Heisenberg square-lattice fragment of six spins with a uniform cavity mode

With Pauli matrices X, Y, Z, and no cut-off on the quanta, whose energy is the unit,
H = h + a†a + gV(a + a†), g = 0.4,
h = X₁ + X₂ + X₃ + X₄ + X₅ + X₆ + 0.5(X₁X₂ + Y₁Y₂ + Z₁Z₂ + X₂X₃ + Y₂Y₃ + Z₂Z₃ + X₂X₅ + Y₂Y₅ + Z₂Z₅ + X₃X₄ + Y₃Y₄ + Z₃Z₄ + X₄X₅ + Y₄Y₅ + Z₄Z₅ + X₅X₆ + Y₅Y₆ + Z₅Z₆),
V = Z₁ + Z₂ + Z₃ + Z₄ + Z₅ + Z₆.
Enclose the lowest energy E.

Bounds are rounded outwards (lower ones down, upper ones up). Gaps come from the printed numbers.

h has the lowest level −6.506. With |A|² = A†A, dropping |a + gV|² leaves h − 0.16V² ≥ −6.852, where
V² = 6 + 2(Z₁Z₂ + Z₁Z₃ + Z₁Z₄ + Z₁Z₅ + Z₁Z₆ + Z₂Z₃ + Z₂Z₄ + Z₂Z₅ + Z₂Z₆ + Z₃Z₄ + Z₃Z₅ + Z₃Z₆ + Z₄Z₅ + Z₄Z₆ + Z₅Z₆).
The bound ignores the commutators
C = [h, V] = −2i(Y₁ + Y₂ + Y₃ + Y₄ + Y₅ + Y₆),
D = [V, C] = −4(X₁ + X₂ + X₃ + X₄ + X₅ + X₆),
C†C = 24 + 8(Y₁Y₂ + Y₁Y₃ + Y₁Y₄ + Y₁Y₅ + Y₁Y₆ + Y₂Y₃ + Y₂Y₄ + Y₂Y₅ + Y₂Y₆ + Y₃Y₄ + Y₃Y₅ + Y₃Y₆ + Y₄Y₅ + Y₄Y₆ + Y₅Y₆).

Eigenstates have ⟨[H, Va]⟩ = ⟨(C − V)a − gV²⟩ = 0. Adding cg times this and its adjoint turns the square into |a + g(1 − c)V − gcC|², and leaves h − g²[(1 + c²)V² − c(1 − c)D + c²C†C]. Its lowest level, a lower bound on E for any c, is at least −6.724 at c = 0.15, −6.708 at 0.2, −6.706 at 0.25, −6.718 at 0.3 and −6.784 at 0.4 (near the best of eleven values tried, 20 ms in all). For c = 0.25 the operator is
h − 0.17V² + 0.03D − 0.01C†C = −1.26 + 0.88(X₁ + X₂ + X₃ + X₄ + X₅ + X₆) + 0.5(X₁X₂ + X₂X₃ + X₂X₅ + X₃X₄ + X₄X₅ + X₅X₆) + 0.42(Y₁Y₂ + Y₂Y₃ + Y₂Y₅ + Y₃Y₄ + Y₄Y₅ + Y₅Y₆) + 0.16(Z₁Z₂ + Z₂Z₃ + Z₂Z₅ + Z₃Z₄ + Z₄Z₅ + Z₅Z₆) − 0.08(Y₁Y₃ + Y₁Y₄ + Y₁Y₅ + Y₁Y₆ + Y₂Y₄ + Y₂Y₆ + Y₃Y₅ + Y₃Y₆ + Y₄Y₆) − 0.34(Z₁Z₃ + Z₁Z₄ + Z₁Z₅ + Z₁Z₆ + Z₂Z₄ + Z₂Z₆ + Z₃Z₅ + Z₃Z₆ + Z₄Z₆).

The adiabatic bound works with the coordinate q = (a + a†)/2 instead. The zero-point energy of an oscillator of frequency κ gives a†a ≥ (1 − κ²)q² − (1 − κ)/2, and what is left can be minimized at each q. The lowest level of h + 0.8qV is concave in q, so it lies above its chords, and its slope is at most 4.8 in size. At q = 0, ±0.4, …, ±2.8 it is at least −6.507, −6.607, −6.881, −7.359, −8.311, −9.361, −10.473, −11.719. With κ = 0.5 the worst piece is −6.507 − 0.25q + 0.75q² − 0.25, at q ≈ 0.167, so E ≥ −6.778. A finer and wider grid gives −6.758 at κ = 0.5, and a coherent state at q = 0 gives E ≤ −6.506.

Ritz gives −6.611 with 1 quantum, −6.6276 with 2 and −6.630355 with 4. From below, E ≥ x if every 64×64 pivot Fₙ = h + n − x − (n + 1)g²VFₙ₊₁⁻¹V is positive, where a completed square shows Fₙ ≥ n/2 for large n. With that and Ritz at 31 quanta, E is in [−6.6303872, −6.6303871] (0.2 s). Relative to the shift from h's level (≈ 0.124) the gaps are 179% (square), 61% (commutator) and 103% (adiabatic).

uncertified means | h | V² | D | C†C
lowest level at c = 0 | −6.48 | 2.32 | 7.90 | 6.74
at c = 0.25 | −6.48 | 2.29 | 7.91 | 6.83
Ritz state, with ⟨a†a⟩ ≈ 0.067 | −6.41 | 2.22 | 7.60 | 7.87

As g varies, with the lower bounds on the left:
g | square | commutator (c) | adiabatic (κ) | E | coherent state
0.1 | −6.527 | −6.518 (0.2) | −6.522 (0.97) | [−6.514, −6.513] | −6.506
0.2 | −6.588 | −6.553 (0.2) | −6.557 (0.9) | [−6.534, −6.533] | −6.506
0.3 | −6.695 | −6.614 (0.25) | −6.632 (0.75) | [−6.572, −6.571] | −6.506
0.4 | −6.852 | −6.706 (0.25) | −6.758 (0.5) | [−6.631, −6.630] | −6.506
0.6 | −10.805 | −10.742 (0.05) | −11.155 (0) | [−10.668, −10.667] | −10.654
0.8 | −20.510 | −20.477 (0.03) | −20.931 (0) | [−20.435, −20.434] | −20.430